Magnetization steps of spins 1/2 on a ring of 15 with third-neighbour bonds

All 15 sites have spin s = 1/2. H = Σ J Sᵢ·Sⱼ over 30 bonds:
J = 2 on 1–2, 1–15, 2–3, 3–4, 4–5, 5–6, 6–7, 7–8, 8–9, 9–10, 10–11, 11–12, 12–13, 13–14, 14–15
J = 1 on 1–4, 1–13, 2–5, 2–14, 3–6, 3–15, 4–7, 5–8, 6–9, 7–10, 8–11, 9–12, 10–13, 11–14, 12–15
Bound the lowest energy E(S) of each total spin. With M the total Sᶻ, which M are provably the ground state's in H − hM?

Bounds on E(S) are rounded outwards (lower ones down, upper ones up), and the largest ε is rounded up. Gaps, steps and percentages come from the printed numbers.

The polarized state has E(15/2) = 15×0.5 + 15×0.25 = 11.25. A magnon Σ uᵢS⁻ᵢ lowers this by ε if εuᵢ = Σⱼ J sⱼ(uᵢ − uⱼ). Here Σⱼ J sⱼ is 3 on every site, which leads to ε(ε − 3)²(ε² − (15/2)ε + 55/4)²(ε⁴ − 12ε³ + (191/4)ε² − (297/4)ε + 571/16)² = 0. The largest ε is the top root of ε⁴ − 12ε³ + (191/4)ε² − (297/4)ε + 571/16, just under 5.7654 (2-fold). Magnons are bosons whose hard cores and SᶻSᶻ repulsion (J > 0) only raise the energy, so E(15/2 − k) ≥ 11.25 − 5.7654k, and ε is the saturation field.

For S = 3/2, split H − 2M into solvable pieces and their symmetry images, whose minima add up to a lower bound. S(A) sums the spins on the sites A, and a ⊗ b → c gives the sizes of two spins and of their sum. M′ is a piece's own M:
  0.25 S₁·S(2,4,13,15) is least at 1/2 ⊗ 2 → 3/2: 0.25×(−1.5) = −0.375 [15 images]
  0.5 S(1,3)·S(2,4) − 0.5M′ is least at 1 ⊗ 1 → 0: 0.5×(−2) − 0.5×0 = −1 [15 images]
Bonds in several pieces get their full J: 3×0.5 + 2×0.25 = 2 on 1–2; 0.5 + 2×0.25 = 1 on 1–4 (and bonds equivalent by symmetry). The pieces' fields total 4×0.5 = 2 on every site. The sum is −15×0.375 − 15×1 = −20.625, so at M = S, E(S) ≥ −20.625 + 2S.

A moment bound minimizes ⟨H⟩ requiring only ⟨O†O⟩ ≥ 0 for spin polynomials O of a given degree (at degree 3, scalars and vectors on connected sites), and that S² acts as S(S+1) in the moments used. From degree 2 it also uses two facts about a sector's lowest state: ⟨[H, Sᵢ·Sⱼ×Sₖ]⟩ = 0, and ⟨[O, [H, O]]⟩ ≥ 0 for O = Σ c Sᵢ·Sⱼ. At S = 3/2 the sizes are 7 (<0.1 s), 175 (0.2 s) and 1171 (3 s) moments. Certified bounds on E(S), with the pieces retuned for each S:
S | multiplets | magnons ≥ | pieces ≥ | degree 1 ≥ | degree 2 ≥ | degree 3 ≥ | trial ≤
13/2 | 14 | 5.484 | 5.250 | −12.373 | 5.484 | 5.484 | 5.485
11/2 | 90 | −0.281 | −0.750 | −17.370 | −0.253 | −0.078 | 0.134
9/2 | 350 | −6.047 | −6.750 | −21.598 | −5.199 | −4.923 | −4.528
7/2 | 910 | −11.812 | −11.250 | −25.057 | −9.286 | −8.953 | −8.444
5/2 | 1638 | −17.577 | −15.000 | −27.747 | −12.477 | −12.194 | −11.628
3/2 | 2002 | −23.343 | −17.625 | −29.669 | −14.797 | −14.584 | −14.079
1/2 | 1430 | −29.108 | −18.750 | −30.822 | −16.084 | −15.836 | −15.725

Relative to the spectrum's width, about 11.25 + 15.725 = 26.975, the worst gaps to the trial energies are 50% for magnons (at S = 1/2), 13% for pieces (at S = 3/2), 66% for degree 1 (at S = 13/2), 3.1% for degree 2 (at S = 5/2) and 2.1% for degree 3 (at S = 5/2).

M = S is lowest wherever its trial energy − hS is below the lower bound − hS′ of every other spin S′. That proves these steps below saturation:
  M = 1/2 between h = 0 and −14.584 + 15.725 = 1.141
  M = 3/2 between h = −14.079 + 15.836 = 1.757 and −12.194 + 14.079 = 1.885
  M = 9/2 between h = −4.528 + 8.953 = 4.425 and −0.078 + 4.528 = 4.45
  M = 11/2 between h = 0.134 + 4.923 = 5.057 and 5.484 − 0.134 = 5.35
  M = 13/2 between h = 5.485 + 0.078 = 5.563 and 11.25 − 5.485 = 5.765
The widest of these, at 1/15 of the full M, spans 20% of the saturation field. The table leaves M = 5/2 and 7/2 undecided.